The Ising ferromagnet in a field on a two-dimensional net with coordination 2, 4 and 5, from its Lee–Yang zeros

The infinite net has sites A, B, C and D in each cell (r₁,r₂). The bonds are A–B, A–C(1,0), A–C(0,−1), A–D, A–D(0,−1), B–C, C–D, C–D(−1,0) and their translates, where a bare letter means cell 0. Relative to all spins up, each bond of unlike spins has weight u = e^(−2βJ) = 2/3, and each down spin z = e^(−2βh) = 2/3. Bound p = lim (ln Z)/N per site.

Bounds are rounded outwards (lower ones down, upper ones up), and the table's gaps come from the printed numbers.

By Lee and Yang all zeros lie at z = e^(iθ), so p is the mean of g(x) = ½ ln(1/9 + (2/3)x) over x = 2 − 2cos θ in [0, 4], and g's derivatives alternate in sign. The cluster expansion p = Σ bₖzᵏ gives cₖ = ⟨cos kθ⟩ = −k bₖ, and then ⟨x⟩ = 2 − 2c₁, ⟨x²⟩ = 6 − 8c₁ + 2c₂, and so on.

A cell has one site of coordination 2, one site of coordination 4 and two sites of coordination 5, eight bonds, two triangles and one four-ring. Expanding the density of down spins on Weitz's tree of self-avoiding walks gives, per cell of four sites:
4b₁ = u² + u⁴ + 2u⁵, so c₁ = −55/243
4b₂ = −(1/2)u⁴ + 2u⁵ + 2u⁷ + (3/2)u⁸ − 4u⁹ − 3u¹⁰, so c₂ = −604/6561
4b₃ = (1/3)u⁶ + 2u⁷ + 7u⁸ − 4u⁹ − 4u¹⁰ − 2u¹¹ − (56/3)u¹² − 2u¹³ + 16u¹⁴ + (20/3)u¹⁵, so c₃ ≈ −0.1041
4b₄ = (27/4)u⁸ + 3u¹⁰ + 14u¹¹ − 48u¹² − 38u¹³ + 21u¹⁴ − 18u¹⁵ + (199/4)u¹⁶ + 106u¹⁷ − 16u¹⁸ − 64u¹⁹ − (35/2)u²⁰, so c₄ ≈ −0.08125
4b₅ = 2u⁸ + 2u⁹ + (21/5)u¹⁰ + 36u¹¹ − 34u¹² − 62u¹³ + 20u¹⁴ − 214u¹⁵ − 29u¹⁶ + 434u¹⁷ + 103u¹⁸ + 90u¹⁹ + (886/5)u²⁰ − 516u²¹ − 499u²² + 180u²³ + 256u²⁴ + (252/5)u²⁵, so c₅ ≈ −0.05162
4b₆ = 2u⁹ + u¹⁰ + 34u¹¹ + (11/6)u¹² − 38u¹³ + 102u¹⁴ − (1162/3)u¹⁵ − (861/2)u¹⁶ + 568u¹⁷ − 219u¹⁸ + 652u¹⁹ + 2593u²⁰ − (2824/3)u²¹ − 2346u²² − 440u²³ − 2227u²⁴ − 450u²⁵ + 3927u²⁶ + (6074/3)u²⁷ − 1249u²⁸ − 1024u²⁹ − 154u³⁰, so c₆ ≈ −0.02584
The next cₖ are about −0.00684, 0.0113, 0.0205, 0.0264.

For k = 0, 1, …, the moments mₖ = ⟨xᵏ⟩ begin 1, 596/243, 50038/6561, then about 25.8936, 91.6975, 332.815. The means of (4 − x)xᵏ begin 376/243, 14330/6561, then about 4.61272, 11.8769, 33.9756. These means, and the rules and series below, use the unrounded cₖ.

A Gauss, Radau or Lobatto rule replaces the spectrum by a few weighted nodes with the same moments up to order K, fixing none, one or both ends of x's range as nodes. The others are the roots of a polynomial that is orthogonal under the weight which vanishes at those ends. The rule integrates a Hermite interpolant of g, whose remainder has one sign, so rules with a node at 0 give lower bounds and the others upper bounds.
K = 1: Lobatto gives (94/243) g(0) + (149/243) g(4) ≈ −0.425 + 0.313, so p ≥ −0.112.
   Gauss gives g(596/243), so p ≤ 0.279.
K = 2: Radau gives 0.2112 g(0) + 0.7888 g(3.109) ≈ −0.232 + 0.308, so p ≥ 0.076.
   Radau gives 0.59778 g(1.4115) + 0.4022 g(4) ≈ 0.0152 + 0.2055, so p ≤ 0.221.
K = 3: Lobatto gives 0.1283 g(0) + 0.5477 g(2.112) + 0.32397 g(4) ≈ −0.141 + 0.115 + 0.165, so p ≥ 0.139.
   Gauss, from the roots of x² − 4.4620x + 3.3172, gives 0.4140 g(0.9425) + 0.5860 g(3.519) ≈ −0.062 + 0.263, so p ≤ 0.201.
K = 4: Radau, from the roots of x² − 5.132x + 5.401, gives 0.08149 g(0) + 0.4152 g(1.478) + 0.5033 g(3.654) ≈ −0.090 + 0.019 + 0.235, so p ≥ 0.164.
   Radau, from the roots of x² − 3.5077x + 1.9702, gives 0.3110 g(0.7023) + 0.43683 g(2.8054) + 0.2522 g(4) ≈ −0.0849 + 0.1494 + 0.1288, so p ≤ 0.194.

Gaps are relative to the last row's midpoint, p ≈ 0.187, and K = 9 is skipped.
K | p ≥ | p ≤ | gap/p
5 | 0.176 | 0.191 | 8.0%
6 | 0.1818 | 0.1886 | 3.6%
7 | 0.1845 | 0.1879 | 1.8%
8 | 0.1858 | 0.1876 | 0.96%
10 | 0.18685 | 0.18731 | 0.25%
These rules and 10 exact moments took 2 s. Up to K = 1 the lower rules don't beat the trivial p ≥ 0. The cluster expansion begins with about 0.15089 + 0.020458 + 0.010281 + 0.0040121 ≈ 0.1856. Over a range of z, K = 8 gives:
z | p ≥ | p ≤
1/10 | 0.023130 | 0.023131
1/4 | 0.060093 | 0.060095
1/2 | 0.13053 | 0.13072
2/3 | 0.1858 | 0.1876
3/4 | 0.2158 | 0.2200
9/10 | 0.269 | 0.286

The magnetization is M = ⟨(5/9)/(1/9 + (2/3)x)⟩. That function's derivatives have the opposite signs, so the K = 10 rules swap sides and give 0.5066 ≤ M ≤ 0.5148. Using only |cₖ| ≤ 1 beyond order 10 would leave a gap of 0.0055 in p, 12 times the one in the row K = 10.